Which operators carry a lower bound: 6 electrons in 5 orbitals of carbonyl ylide with the three bonds at C3 in one plane

Carbonyl ylide (C₂H₄O, SMILES C=[O+][CH2-], with its heavy atoms numbered from the left), with the three bonds at C3 in one plane. Bond lengths in Å: C1–O, O–C3 1.29; C3–H7 1.07. We keep 6 electrons in 5 localized RHF/cc-pVDZ orbitals, and freeze the other 18. Filled in the mean field: 1 = σ(C3–H7), 2 = π(C1–O–C3), 3 = p(C1) − p(C3). Empty: 4 = π*(C1–O–C3), 5 = σ*(C3–H7).

Let a_p and b_p remove an up and a down electron from orbital p, and E_pq = a_p†a_q + b_p†b_q. Then H = Σ h_pq E_pq + ½ Σ (pq|rs) (E_pq E_rs − δ_qr E_ps) is defined by these rounded integrals, with h_pq = h_qp and (pq|rs) = (qp|rs) = (rs|pq). Any others are set to zero. That can drop small repulsion integrals. With that and the rounding, this H is only a model of the active space. Energies are in millihartree.
h11 = −2649, h22 = −2497, h33 = −1905, h44 = −1942, h55 = −1724, h15 = −224, h23 = 152, h24 = 158, h34 = 248
(11|11) = 712, (11|22) = 301, (11|33) = 328, (11|44) = 334, (11|55) = 647, (22|22) = 597, (22|33) = 356, (22|44) = 470, (22|55) = 303, (33|33) = 373, (33|44) = 383, (33|55) = 323, (44|44) = 447, (44|55) = 332, (55|55) = 643
(12|12) = 5, (13|13) = 23, (14|14) = 18, (15|15) = 152, (23|23) = 55, (24|24) = 116, (25|25) = 4, (34|34) = 132, (35|35) = 13, (45|45) = 13
(11|15) = 13, (11|23) = −81, (11|24) = 18, (11|34) = −134, (22|15) = 53, (22|24) = −147, (33|15) = 61, (33|24) = 21, (44|15) = 68, (44|24) = −52, (55|15) = −2, (55|23) = −78, (55|24) = 16, (55|34) = −128
(12|13) = −10, (12|14) = 9, (12|25) = 4, (12|35) = −7, (12|45) = 7, (13|14) = −20, (13|25) = −7, (13|35) = 14, (13|45) = −14, (14|25) = 6, (14|35) = −13, (14|45) = 13, (15|23) = −23, (15|24) = 9, (15|34) = −38, (23|34) = 80, (25|35) = −6, (25|45) = 6, (35|45) = −13

E₀ is the lowest energy of this finite-basis H for 6 electrons with total spin 0. ⟨H⟩ is linear in the moments γ_pq = ⟨E_pq⟩ and Γ(pq|rs) = ⟨E_pq E_rs⟩ − δ_qr γ_ps, the spin-free one- and two-electron reduced density matrices (RDMs). As H is real, we can take the state to be real, with γ_pq = γ_qp and Γ(pq|rs) = Γ(rs|pq) = Γ(qp|sr). Minimizing ⟨H⟩ over all values of the moments that meet a chosen set of necessary conditions is a semidefinite program, and gives a lower bound (the variational 2-RDM method, or bootstrap).

Our operators are the excitations E_pq, the triplet excitations M_pq = √6 b_p†a_q, the singlet pairs S_pq = b_q a_p + b_p a_q, the triplet pairs T_pq = √6 a_q a_p, the hole pairs S† and T†, and c_p = √2 a_p and c†. The square roots only clear fractions. Averaging a state over all directions of its spin leaves γ and Γ unchanged, so we always do so, for trial states too. Then γ and Γ determine the averages of our operators' products. Normal ordering gives
⟨E_pq†E_rs⟩ = δ_pr γ_qs + Γ(qp|rs)
⟨M_pq†M_rs⟩ = 3δ_pr γ_qs − Γ(qp|rs) − 2Γ(qs|rp)
⟨S_pq†S_rs⟩ = Γ(pr|qs) + Γ(ps|qr)
⟨T_pq†T_rs⟩ = Γ(pr|qs) − Γ(ps|qr)
For holes, add 2δ_pq w_rs + 2δ_rs w_pq − δ_ps w_rq − δ_rq w_ps to each Γ(pq|rs), where w = δ − γ.

The N-representability conditions that we impose are:
- Sum rules, two for the number of electrons and one for the total spin: R = Σ γ_pp − 6, R_pq = Σ_r Γ(pq|rr) − 5γ_pq and V_pq = Σ_r Γ(pr|rq) + γ_pq are zero.
- Box bounds: 0 ≤ γ_pp ≤ 2, 0 ≤ Γ(pp|qq) ≤ 4, and any other γ is within ±1 and Γ within ±2.
- ⟨A†A⟩ ≥ 0 for each single operator A above.
- The square O†O has ⟨O†O⟩ ≥ 0 for every real combination O of the operators in a chosen basis, so that their moment matrix ⟨A†B⟩ is positive semidefinite. It has a block for each type of operator, and the constant 1 counts as type E. Complete blocks give the P (S, T), Q (S†, T†) and G (E, M) conditions.

This H is small enough to diagonalize, so we do that first. To make a trial state, we take the main kets of the exact lowest state, and optimize and round their amplitudes. This trial state, which we don't normalize, gives an upper bound. In its kets, pq creates the singlet pair a_p†b_q† + a_q†b_p†, and pp creates a_p†b_p†.
ψ = 200|11 22 33⟩ − 62|11 22 44⟩ − 18|11 33 44⟩ − 17|22 33 55⟩ − 5|11 24 33⟩ + 5|22 44 55⟩ − 4|13 22 45⟩ + |12 33 45⟩ + |15 22 34⟩ − |15 23 44⟩ + |33 44 55⟩
Its energy is U ≈ −8712.780, and its correlation energy, counted from its first ket, is 67. The orbitals hold 1.98, 1.98, 1.82, 0.19 and 0.02 electrons, each rounded separately. By the gap we mean U minus the lower bound, and by a gain or loss a rise or fall of the lower bound. We also use E₀ to judge our progress and decide when to stop.

We start with all 111 operators in the basis. The bound is then −8714.767, and the gap is 1.987. Adding the T1 and T2 conditions as well, ⟨O†O + OO†⟩ ≥ 0 for every cubic O, would leave 0.263. The question is which of our operators the bound needs, if we let the gap grow to a limit of about 27. Choices are made before rounding, and ties or very near ties are broken arbitrarily. Gains, losses and computed bounds follow from the rounded gaps, so a very small gain or loss shows as zero. Moments, matrix entries, weights and other diagnostics are each rounded from unrounded values, so they can disagree in the last digits, or show as zero when small. Numbers are computed in floating point unless they are called proved. Proved bounds are rounded outwards, and the windows between them come from the printed numbers, as do percentages. By the minimizer we mean the optimal moments, taken near their analytic centre if they aren't unique.

Leaving aside the smallest blocks:
block | operators | gap without it | gap with no other block
E | 26 | 28.50 | 57.8
M | 25 | 4.29 | 586
S | 15 | 2.788 | 1978
S† | 15 | 15.01 | 1526
T | 10 | 1.987 | 6752
T† | 10 | 2.285 | 6455

The dual solution is a certificate: it writes ⟨H⟩ as the bound plus nonnegative terms, such as weighted squares. A term's slack is its value in ψ, so the slacks add up to the gap and show where the bound, or ψ, falls short. In a tight certificate, an operator's square can therefore have a large weight only if the operator nearly annihilates ψ. A certificate's split into squares isn't unique, so squares that we quote in different places can come from different splits.

These are some of the certificate's main squares:
weight | operator | slack
397 | E15 − 0.15 E55 − 0.14 E11 + 0.28 + … | 0.15
254 | E11 + E55 − 0.36 E34 − 1.97 + … | 0.02
133 | S23† + 0.4 S34† + 0.23 S33† + 0.16 S22† + … | 0.03
116 | S22† + 0.29 S33† + 0.18 S44† − 0.15 S34† + … | 0.02
115 | M15 − 0.09 M51 + 0.05 M24 − 0.05 M33 + … | 0.08
92 | M55 + 0.67 M44 + 0.64 M11 + 0.41 M34 + … | 0.14
19 | M11 + 0.94 M34 + 0.88 M33 − 0.63 M24 + … | 0.05
The sum E11 + E55 counts the electrons in σ(C3–H7) and σ*(C3–H7) together, and that number fluctuates much less than its parts: its variance is 0 in ψ, against 0.030 for E55 alone.
The sum E11 + E55 counts the electrons in σ(C3–H7) and σ*(C3–H7) together, and that number fluctuates much less than its parts: its variance is 0 in ψ, against 0.030 for E11 alone.
Since S23† puts an electron into the nearly full π(C1–O–C3), it nearly annihilates ψ, and its square averages to only 0.0002 there.

We first remove the whole of blocks T, c and c†, which leaves a gap of 1.987. We then try removing each operator in turn, and drop E22, E25, E35, E41, E52, E53, M12, M13, M14, M21, M22, M25, M31, M35, M41, M45, M52, M53, M54, S12, S13, S14, S15, S23, S25, S35, S45, S14†, S25†, S35†, T12†, T13†, T14†, T23†, T25†, T35† and T45†, which add little. That leaves a gap of 2.079. From here we remove one operator at a time. Removing an operator is like adding an infinite ε to its diagonal entry in the moment matrix. As ε grows, the bound falls at the rate Z, the operator's diagonal entry in the certificate's Gram matrix. But Z shrinks as other operators take over, at first over the range r = −Z/(dZ/dε). So Zr is a rough guide to the loss. It is usually too low, and far too low if the others can't take over fully. One extra solve gives Z and r for every operator, from the interior-point solver's Hessian on the central path at a barrier weight of gap/200. The first time, we try every removal by solving again. After that we try the four with the least Zr, five at random, and those that lost least when last tried. We take the one that loses least, and the tables show it with a random sample of the others that we tried.

Next we remove E12, which leaves a gap of 2.105.

With 53 operators left, the gap is 2.105. We try 9 removals, and show 6.
operator | Z | r | Zr | loss
E23 | 18 | 0.0015 | 0.027 | 21.59
E44 | 1.0 | 0.027 | 0.027 | 1.03
M11 | 42 | 0.0015 | 0.063 | 0.061
M34 | 23 | 0.0091 | 0.21 | 0.392
S22 | 0.029 | 1.7 | 0.049 | 0.076
S24 | 0.31 | 0.24 | 0.074 | 0.075
We remove M11, which flips the spin in σ(C3–H7).
The new minimizer has Γ(55|55) = 0.0175 (0.0141 in ψ). For A = M55 and B = M11,
⟨A†A⟩ = 3γ55 − 3Γ(55|55) = 0.00099
⟨A†B⟩ = −Γ(11|55) − 2Γ(15|51) = −0.00238, ⟨B†B⟩ = 3γ11 − 3Γ(11|11) = 0.0032
So O = A + 0.6B has ⟨O†O⟩ = −0.00071, against 0.0065 in ψ.

Next we remove S12†, which leaves a gap of 2.270.

With 51 operators left, the gap is 2.270. We try 13 removals, and show 8.
operator | Z | r | Zr | loss
E21 | 10 | 0.016 | 0.16 | 0.237
E44 | 1.4 | 0.025 | 0.035 | 1.48
M23 | 41 | 0.0050 | 0.21 | 12.81
M24 | 40 | 0.0035 | 0.14 | 0.321
S22 | 0.034 | 1.9 | 0.065 | 0.114
S24 | 0.43 | 0.29 | 0.12 | 0.225
S45† | 0.24 | 0.95 | 0.23 | 0.531
T24† | 47 | 0.00054 | 0.025 | 0.276
We remove S22, which takes a singlet pair from π(C1–O–C3).

Next we remove T24†, which leaves a gap of 2.629.

With 49 operators left, the gap is 2.629. We try 10 removals, and show 8.
operator | Z | r | Zr | loss
E14 | 5.2 | 0.0069 | 0.036 | 0.56
E33 | 1.1 | 0.022 | 0.024 | 12.03
E43 | 6.8 | 0.22 | 1.5 | 25.26
E55 | 192 | 0.011 | 2.1 | 53.3
M23 | 50 | 0.0075 | 0.38 | 12.75
M24 | 30 | 0.0036 | 0.11 | 0.185
M33 | 4.1 | 0.0092 | 0.038 | 40.1
T34† | 9.4 | 0.0043 | 0.040 | 0.286
We remove M24, which moves an electron from π*(C1–O–C3) to π(C1–O–C3) and flips its spin.
The new minimizer has Γ(25|54) = 0.025 (0.000 in ψ; coefficient 12 in ⟨H⟩, counting every term with this moment), γ44 = 0.192, γ55 = 0.019, Γ(22|44) = 0.352, Γ(24|42) = −0.17, Γ(24|55) = 0.003 and Γ(55|55) = 0.018. For O = M55 + 0.7 M24,
⟨O†O⟩ = [3γ55 − 3Γ(55|55)] + 0.49[3γ44 − 2Γ(22|44) − Γ(24|42)] − 1.4[Γ(24|55) + 2Γ(25|54)] = 0.003 + 0.021 − 0.074 = −0.050, against 0.029 in ψ.

With 48 operators left, the gap is 2.814. We try 15 removals, and show 8.
operator | Z | r | Zr | loss
E13 | 17 | 0.012 | 0.20 | 0.40
M23 | 51 | 0.015 | 0.77 | 13.96
M32 | 4.5 | 0.14 | 0.63 | 4.24
M34 | 15 | 0.017 | 0.26 | 0.27
M42 | 0.12 | 18 | 2.2 | 35.8
M51 | 1.1 | 2.8 | 3.1 | 3.60
S11 | 0.26 | 1.0 | 0.26 | 0.55
T34† | 7.7 | 0.0066 | 0.051 | 0.34
We remove M34, which moves an electron from π*(C1–O–C3) to p(C1) − p(C3) and flips its spin.
The new minimizer has Γ(14|35) = 0.052 (0.028 in ψ; coefficient −26 in ⟨H⟩) and Γ(15|34) = 0.074 (0.055 in ψ; coefficient −76 in ⟨H⟩). For A = M15, B = M34, C = M43 and D = M51,
⟨A†A⟩ = 3γ55 − 2Γ(11|55) − Γ(15|51) = 0.054
⟨A†B⟩ = −2Γ(13|45) − Γ(15|43) = −0.030, ⟨B†B⟩ = 3γ44 − 2Γ(33|44) − Γ(34|43) = 0.515
⟨A†C⟩ = −2Γ(14|35) − Γ(15|34) = −0.179, ⟨B†C⟩ = −3Γ(34|34) = 1.662, ⟨C†C⟩ = 3γ33 − 2Γ(33|44) − Γ(34|43) = 5.43
⟨A†D⟩ = −3Γ(15|15) = 0.52, ⟨B†D⟩ = −2Γ(14|35) − Γ(15|34) = −0.18, ⟨C†D⟩ = −2Γ(13|45) − Γ(15|43) = −0.03, ⟨D†D⟩ = 3γ11 − 2Γ(11|55) − Γ(15|51) = 5.94
So O = A − B + 0.3C − 0.1D has ⟨O†O⟩ = −0.066, against 0.0067 in ψ.

With 47 operators left, the gap is 3.08. We try 11 removals, and show 7.
operator | Z | r | Zr | loss
E13 | 23 | 0.019 | 0.44 | 0.97
E14 | 9.1 | 0.028 | 0.25 | 1.14
E15 | 308 | 0.022 | 6.8 | 128.1
M33 | 3.2 | 0.018 | 0.058 | 40.2
S24 | 0.41 | 0.40 | 0.16 | 0.36
S34 | 1.5 | 0.043 | 0.065 | 1.95
T15† | 39 | 0.0017 | 0.066 | 0.21
We remove T15†, which puts a triplet pair into σ(C3–H7) and σ*(C3–H7).
The new minimizer has Γ(13|54) = 0.008 (0.000 in ψ; coefficient −28 in ⟨H⟩) and Γ(14|53) = −0.007 (0.000 in ψ; coefficient −26 in ⟨H⟩). For A = T15† and B = T34†,
⟨A†A⟩ = 6 − 3γ11 − 3γ55 + Γ(11|55) − Γ(15|51) = 0
⟨A†B⟩ = Γ(13|54) − Γ(14|53) = 0.015, ⟨B†B⟩ = 6 − 3γ33 − 3γ44 + Γ(33|44) − Γ(34|43) = 0.000
So O = A − B has ⟨O†O⟩ = −0.030, against 0.0044 in ψ.

Next we remove T34†, which leaves a gap of 3.29.

With 45 operators left, the gap is 3.29. We try 11 removals, and show 8.
operator | Z | r | Zr | loss
E33 | 1.8 | 0.025 | 0.045 | 12.04
E55 | 201 | 0.015 | 3.0 | 80.2
M33 | 3.3 | 0.016 | 0.053 | 40.2
M44 | 13 | 0.023 | 0.30 | 0.99
M51 | 1.0 | 3.0 | 3.0 | 3.84
S11 | 0.22 | 0.88 | 0.19 | 0.39
S24 | 0.36 | 0.39 | 0.14 | 0.29
S44 | 1.1 | 0.043 | 0.047 | 0.28
We remove S44, which takes a singlet pair from π*(C1–O–C3).
The new minimizer has Γ(35|35) = −0.064 (0.00 in ψ; coefficient 13 in ⟨H⟩), Γ(45|45) = −0.013 (0.000 in ψ; coefficient 13 in ⟨H⟩), Γ(14|14) = −0.08 (0.00 in ψ; coefficient 18 in ⟨H⟩), Γ(11|11) = 1.98, Γ(13|13) = 0.03, Γ(15|15) = −0.18, Γ(33|33) = 1.82, Γ(34|34) = −0.556, Γ(44|44) = 0.190 and Γ(55|55) = 0.019. For O = S55 + 0.8 S44 + 0.3 S33 + 0.1 S11,
⟨O†O⟩ = 2Γ(55|55) + 1.28Γ(44|44) + 0.18Γ(33|33) + 0.02Γ(11|11) + 3.2Γ(45|45) + 1.2Γ(35|35) + 0.4Γ(15|15) + 0.96Γ(34|34) + 0.32Γ(14|14) + 0.12Γ(13|13) = 0.648 (diagonal) − 0.746 (cross terms) = −0.098, against 0.033 in ψ.

With 44 operators left, the gap is 3.57. We try 12 removals, and show 6.
operator | Z | r | Zr | loss
E33 | 2.0 | 0.025 | 0.050 | 12.04
E54 | 1.4 | 0.11 | 0.15 | 10.59
S11 | 0.20 | 0.72 | 0.14 | 0.26
S33 | 0.031 | 2.7 | 0.084 | 0.09
S34 | 1.6 | 0.046 | 0.074 | 2.02
S24† | 85 | 0.0068 | 0.58 | 27.1
We remove S33, which takes a singlet pair from p(C1) − p(C3).
The new minimizer has Γ(35|35) = −0.08 (0.00 in ψ; coefficient 13 in ⟨H⟩) and Γ(25|45) = −0.013 (0.000 in ψ; coefficient 12 in ⟨H⟩). For A = S55, B = S24, C = S11 and D = S33,
⟨A†A⟩ = 2Γ(55|55) = 0.0377
⟨A†B⟩ = 2Γ(25|45) = −0.0269, ⟨B†B⟩ = Γ(22|44) + Γ(24|42) = 0.179
⟨A†C⟩ = 2Γ(15|15) = −0.352, ⟨B†C⟩ = 2Γ(12|14) = −0.002, ⟨C†C⟩ = 2Γ(11|11) = 3.96
⟨A†D⟩ = 2Γ(35|35) = −0.166, ⟨B†D⟩ = 2Γ(23|43) = −0.03, ⟨C†D⟩ = 2Γ(13|13) = 0.06, ⟨D†D⟩ = 2Γ(33|33) = 3.64
So O = A + 0.2B + 0.1C + 0.05D has ⟨O†O⟩ = −0.0043, against 0.017 in ψ.

Next we remove S24, which leaves a gap of 3.82.

With 42 operators left, the gap is 3.82. We try 12 removals, and show 5.
operator | Z | r | Zr | loss
E31 | 3.2 | 0.16 | 0.51 | 0.80
E42 | 0.58 | 0.53 | 0.31 | 1.46
S11 | 0.10 | 0.87 | 0.087 | 0.14
S13† | 62 | 0.028 | 1.7 | 0.76
S45† | 0.35 | 1.2 | 0.42 | 0.76
We remove S11, which takes a singlet pair from σ(C3–H7).
The new minimizer has Γ(35|45) = 0.0126 (0.000 in ψ; coefficient −26 in ⟨H⟩), Γ(11|11) = 1.98, Γ(13|14) = −0.001, Γ(15|15) = −0.177, Γ(33|44) = 0.032, Γ(34|43) = −0.016 and Γ(55|55) = 0.019. For O = S55 − 0.8 S34 + 0.1 S11,
⟨O†O⟩ = 2Γ(55|55) + 0.64[Γ(33|44) + Γ(34|43)] + 0.02Γ(11|11) − 3.2Γ(35|45) + 0.4Γ(15|15) − 0.32Γ(13|14) = 0.038 + 0.010 + 0.040 − 0.040 − 0.071 + 0.000 = −0.023, against 0.012 in ψ.

With 41 operators left, the gap is 3.96. We try 10 removals, and show 9.
operator | Z | r | Zr | loss
E21 | 4.6 | 0.011 | 0.051 | 33.9
E23 | 76 | 0.011 | 0.84 | 24.32
E31 | 3.2 | 0.15 | 0.48 | 0.78
E33 | 2.3 | 0.025 | 0.058 | 12.04
E55 | 212 | 0.020 | 4.2 | 93.2
M33 | 3.6 | 0.018 | 0.065 | 40.2
S55 | 3.9 | 0.075 | 0.29 | 1.81
S13† | 61 | 0.028 | 1.7 | 0.74
S45† | 0.33 | 1.1 | 0.36 | 0.74
We remove S13†, which puts a singlet pair into σ(C3–H7) and p(C1) − p(C3).
The new minimizer has Γ(14|35) = 0.08 (0.03 in ψ; coefficient −26 in ⟨H⟩) and Γ(15|34) = 0.087 (0.055 in ψ; coefficient −76 in ⟨H⟩). For A = S13† and B = S45†,
⟨A†A⟩ = 2 − γ11 − γ33 + Γ(11|33) + Γ(13|31) = 0
⟨A†B⟩ = Γ(14|35) + Γ(15|34) = 0.17, ⟨B†B⟩ = 2 − γ44 − γ55 + Γ(44|55) + Γ(45|54) = 1.79
So O = A − 0.1B has ⟨O†O⟩ = −0.016, against 0.0063 in ψ.

Next we remove these, with the gap after each: S45† → 4.70; E31 → 5.35.

With 38 operators left, the gap is 5.35. We try 12 removals, and show 7.
operator | Z | r | Zr | loss
1 | 701 | 0.0014 | 1.0 | 2.15
E13 | 47 | 0.048 | 2.3 | 62.8
E14 | 6.5 | 0.028 | 0.18 | 1.00
E33 | 2.7 | 0.026 | 0.070 | 12.06
M32 | 3.8 | 0.18 | 0.68 | 4.50
M44 | 6.0 | 0.030 | 0.18 | 0.57
S15† | 28 | 0.0045 | 0.13 | 204.0
We remove M44, which flips the spin in π*(C1–O–C3).
The new minimizer has Γ(14|45) = −0.038 (0.00 in ψ; coefficient 26 in ⟨H⟩), γ44 = 0.195, γ55 = 0.022, Γ(11|55) = 0.003, Γ(15|44) = −0.011, Γ(15|51) = 0.00 and Γ(44|44) = 0.187. For O = M44 − 0.8 M15,
⟨O†O⟩ = [3γ44 − 3Γ(44|44)] + 0.64[3γ55 − 2Γ(11|55) − Γ(15|51)] + 1.6[2Γ(14|45) + Γ(15|44)] = 0.024 + 0.038 − 0.139 = −0.077, against 0.039 in ψ.

With 37 operators left, the gap is 5.92. We try 12 removals, and show 7.
operator | Z | r | Zr | loss
E14 | 24 | 0.037 | 0.89 | 36.9
E21 | 10 | 0.030 | 0.30 | 33.9
E33 | 3.5 | 0.030 | 0.11 | 12.16
E42 | 0.58 | 0.57 | 0.33 | 1.50
E55 | 214 | 0.026 | 5.6 | 105.3
M23 | 46 | 0.033 | 1.5 | 16.00
S15† | 33 | 0.0045 | 0.15 | 204.4
We remove E42, which moves an electron from π(C1–O–C3) to π*(C1–O–C3).
The new minimizer has Γ(15|24) = −0.19 (−0.01 in ψ; coefficient 18 in ⟨H⟩). For A = E15, B = E24, C = E42 and D = E51,
⟨A†A⟩ = γ55 + Γ(15|51) = 0.020
⟨A†B⟩ = Γ(15|42) = 0.016, ⟨B†B⟩ = γ44 + Γ(24|42) = 0.023
⟨A†C⟩ = Γ(15|24) = −0.19, ⟨B†C⟩ = Γ(24|24) = −0.18, ⟨C†C⟩ = γ22 + Γ(24|42) = 1.80
⟨A†D⟩ = Γ(15|15) = −0.17, ⟨B†D⟩ = Γ(15|24) = −0.19, ⟨C†D⟩ = Γ(15|42) = 0.02, ⟨D†D⟩ = γ11 + Γ(15|51) = 1.98
So O = A + B + 0.2C + 0.2D has ⟨O†O⟩ = −0.064, against 0.049 in ψ.

With 36 operators left, the gap is 7.42. We try 9 removals, and show 6.
operator | Z | r | Zr | loss
E32 | 6.8 | 0.087 | 0.59 | 8.02
E51 | 3.6 | 1.4 | 5.0 | 29.3
M43 | 0.34 | 19 | 6.5 | 51.4
S34 | 5.9 | 0.066 | 0.39 | 2.20
S55 | 5.1 | 0.078 | 0.40 | 2.20
S15† | 43 | 0.0040 | 0.17 | 204.5
We remove S34, which takes a singlet pair from p(C1) − p(C3) and π*(C1–O–C3).
The new minimizer has Γ(35|45) = 0.18 (0.00 in ψ; coefficient −26 in ⟨H⟩), Γ(33|44) = 0.06, Γ(34|43) = −0.01 and Γ(55|55) = 0.02. For O = S34 − S55,
⟨O†O⟩ = [Γ(33|44) + Γ(34|43)] + 2Γ(55|55) − 4Γ(35|45) = 0.05 + 0.04 − 0.72 = −0.63, against 0.046 in ψ.

Next we remove S55, which leaves a gap of 9.62.

With 34 operators left, the gap is 9.62. We try 11 removals, and show 5.
operator | Z | r | Zr | loss
1 | 476 | 0.0022 | 1.0 | 2.92
E33 | 7.0 | 0.040 | 0.28 | 12.36
E51 | 3.6 | 1.5 | 5.4 | 29.3
M32 | 3.7 | 0.14 | 0.52 | 5.04
M51 | 1.1 | 4.3 | 4.7 | 7.08
We remove the constant. That makes E33 matter more: its loss rises from 12.36 to 112.4.
The new minimizer has γ55 = 0.023 (0.016 in ψ) and Γ(11|34) = 0.05 (0.00 in ψ; coefficient −268 in ⟨H⟩). For A = E55, B = E11, C = E34 and D = 1,
⟨A†A⟩ = γ55 + Γ(55|55) = 0.0357
⟨A†B⟩ = Γ(11|55) = 0.0019, ⟨B†B⟩ = γ11 + Γ(11|11) = 3.956
⟨A†C⟩ = Γ(34|55) = −0.008, ⟨B†C⟩ = Γ(11|34) = 0.055, ⟨C†C⟩ = γ44 + Γ(34|43) = 0.20
⟨A†D⟩ = γ55 = 0.0227, ⟨B†D⟩ = γ11 = 1.9782, ⟨C†D⟩ = γ34 = 0.007, ⟨D†D⟩ = 1
So O = A + 0.9B − 0.1C − 1.8D has ⟨O†O⟩ = −0.011, against 0.0021 in ψ.

With 33 operators left, the gap is 12.54. We try 11 removals, and show 8.
operator | Z | r | Zr | loss
E11 | 54 | 0.60 | 32 | 223.9
E21 | 6.0 | 0.092 | 0.55 | 33.6
E32 | 6.8 | 0.15 | 1.0 | 10.80
E51 | 3.8 | 1.5 | 5.7 | 30.4
E54 | 6.8 | 0.71 | 4.8 | 109.2
M32 | 2.4 | 0.33 | 0.79 | 6.19
M51 | 1.1 | 3.9 | 4.3 | 6.04
S15† | 51 | 0.0053 | 0.27 | 255.3
We remove M51, which moves an electron from σ(C3–H7) to σ*(C3–H7) and flips its spin.

Every removal that we try now would take the gap past our limit, so we stop. A check of all the removals shows that the cheapest, of E32, would raise it to 28.80. We end with these 32 operators, for which the bound is −8731.36 and the gap is 18.58:
Block E: all but the constant, E12, E22, E25, E31, E35, E41, E42, E52 and E53
Block M: M15, M23, M32, M33, M42, M43, M55
Block S†: all but S12†, S13†, S14†, S25†, S35† and S45†

Losses don't add. Two operators that can stand in for each other lose more together than the sum, and two that need each other lose less. We try a random 40 of the 328 pairs that share an orbital or a block. These are the three that lose most relative to the sum, the two that lose least, and three more at random:
A | B | without A | without B | without both
E11 | E33 | 218.1 | 108.8 | 233.4
E14 | S24† | 40.7 | 642 | 716
E15 | E55 | 181.7 | 157.6 | 326
E15 | S55† | 181.7 | 138.1 | 577
E32 | E51 | 10.22 | 35.9 | 114.8
E33 | M33 | 108.8 | 44.4 | 176.2
E51 | S11† | 35.9 | 227.0 | 530
S22† | S24† | 858 | 642 | 991

For a proof in whole numbers, we take the conditions that we chose, and leave out operators or split blocks wherever that loses little. We then search for whole numbers near their sum-of-squares certificate for 20⟨H⟩, by lattice reduction and simulated annealing, having found nothing good enough for 2⟨H⟩, 4⟨H⟩ or 10⟨H⟩. Each Gram matrix Z below is given by its lower triangle. It is positive semidefinite, since in Gaussian elimination every pivot is positive, and so Σ Z_AB ⟨A†B⟩ ≥ 0.

E15: 5504
E55: −766 1459
E34: −672 −1116 1291
E11: −122 1228 −1191 1215
E44: 352 −1228 1121 −1178 1164
E33: 133 −1183 1142 −1168 1133 1123
E23: −400 −669 661 −633 665 610 1064
E24: 180 666 −675 676 −700 −651 −872 779
E43: −452 −317 438 −372 340 356 233 −226 159
E32: −231 323 −223 267 −291 −258 −366 316 −63 158
E51: 716 −2 −178 78 −52 −73 −159 120 −88 10 106
Pivots: 5504, 1352, 127, 9.3, 11, 0.08, 170, 8.5, 0.33, 1.8, 0.05

E13: 739
E14: −160 632
E45: −20 196 326
E54: −280 180 78 134
E21: −14 −4 140 20 86
Pivots: 739, 597, 264, 0.15, 0.12

M15: 1574
M55: 128 501
M33: −100 −305 402
M23: 70 −17 −223 261
M32: 70 −23 −65 90 34
M43: 130 10 −9 7 6 11
M42: −60 30 −16 −6 −5 −5 5
Pivots: 1574, 491, 216, 7.0, 0.66, 0.19, 0.07

S24†: 3954
S23†: 1107 3244
S11†: 92 −93 2985
S22†: −1402 727 25 2907
S33†: 510 119 115 593 1287
S34†: 870 1385 −200 −167 −84 1243
S44†: −102 113 90 580 441 −52 207
S15†: 120 −140 −418 40 140 −260 32 194
S55†: 60 −60 402 20 65 −130 26 −14 70
Pivots: 3954, 2934, 2978, 1979, 911, 550, 0.07, 7.3, 0.14

Single squares, with |O|² = O†O: 1979|M11|² + 753|S13†|² + 3406|T24†|² + 3309|T23†|²
Sum rules: −14291 R + 6503 R11 + 2120 R15 − 483 R22 − 2508 R23 − 632 R24 + 1640 R33 − 2234 R34 + 2533 R44 + 6534 R55 − 631 V11 + 160 V15 + 639 V22 − 400 V23 + 360 V24 − 401 V33 − 480 V34 + 359 V44 − 559 V55
Subtract the averages of all these from 20⟨H⟩. For example, these coefficients of 20⟨H⟩ split as follows:
γ24: 6320 = −446 (E) + 3246 (S†) + 3520 (sum rules)
Γ(12|21): 100 = 86 (E) + 8 (sum rules) + 6 (remainder)
Γ(13|31): 460 = 739 (E) + 753 (single squares) − 1032 (sum rules)
Γ(15|15): 3040 = 1432 (E) + 1608 (S†)
Γ(22|24): −5880 = −5608 (S†) − 272 (sum rules)
Γ(23|32): 1100 = 1222 (E) − 3309 (single squares) − 295 (M) + 3244 (S†) + 238 (sum rules)
Γ(23|34): 3200 = 20 (E) + 50 (M) + 2770 (S†) + 360 (sum rules)
Γ(24|24): 2320 = 2320 (S†)
Γ(24|42): 2320 = 779 (E) − 3406 (single squares) − 5 (M) + 3954 (S†) + 998 (sum rules)
Γ(34|34): 2640 = 876 (E) + 1764 (S†)
The remainder is −174636 − 7γ22 + 401Γ(11|55) + 6Γ(12|21) + 9Γ(22|55) + 42Γ(33|55) + 29Γ(44|55) + 359Γ(55|55), which by the box bounds is at least −174662.
So E₀ ≥ −174662/20. The computed bound was −8731.36, so this shorter proof gives up 1.74.

With the trial state, we have proved −8733.10 ≤ E₀ ≤ −8712.77, a window of 20.33, or 30% of ψ's correlation energy. Our earlier diagonalization gave E₀ ≈ −8713.03, so the lower bound is off by 20.07 and the upper by 0.26.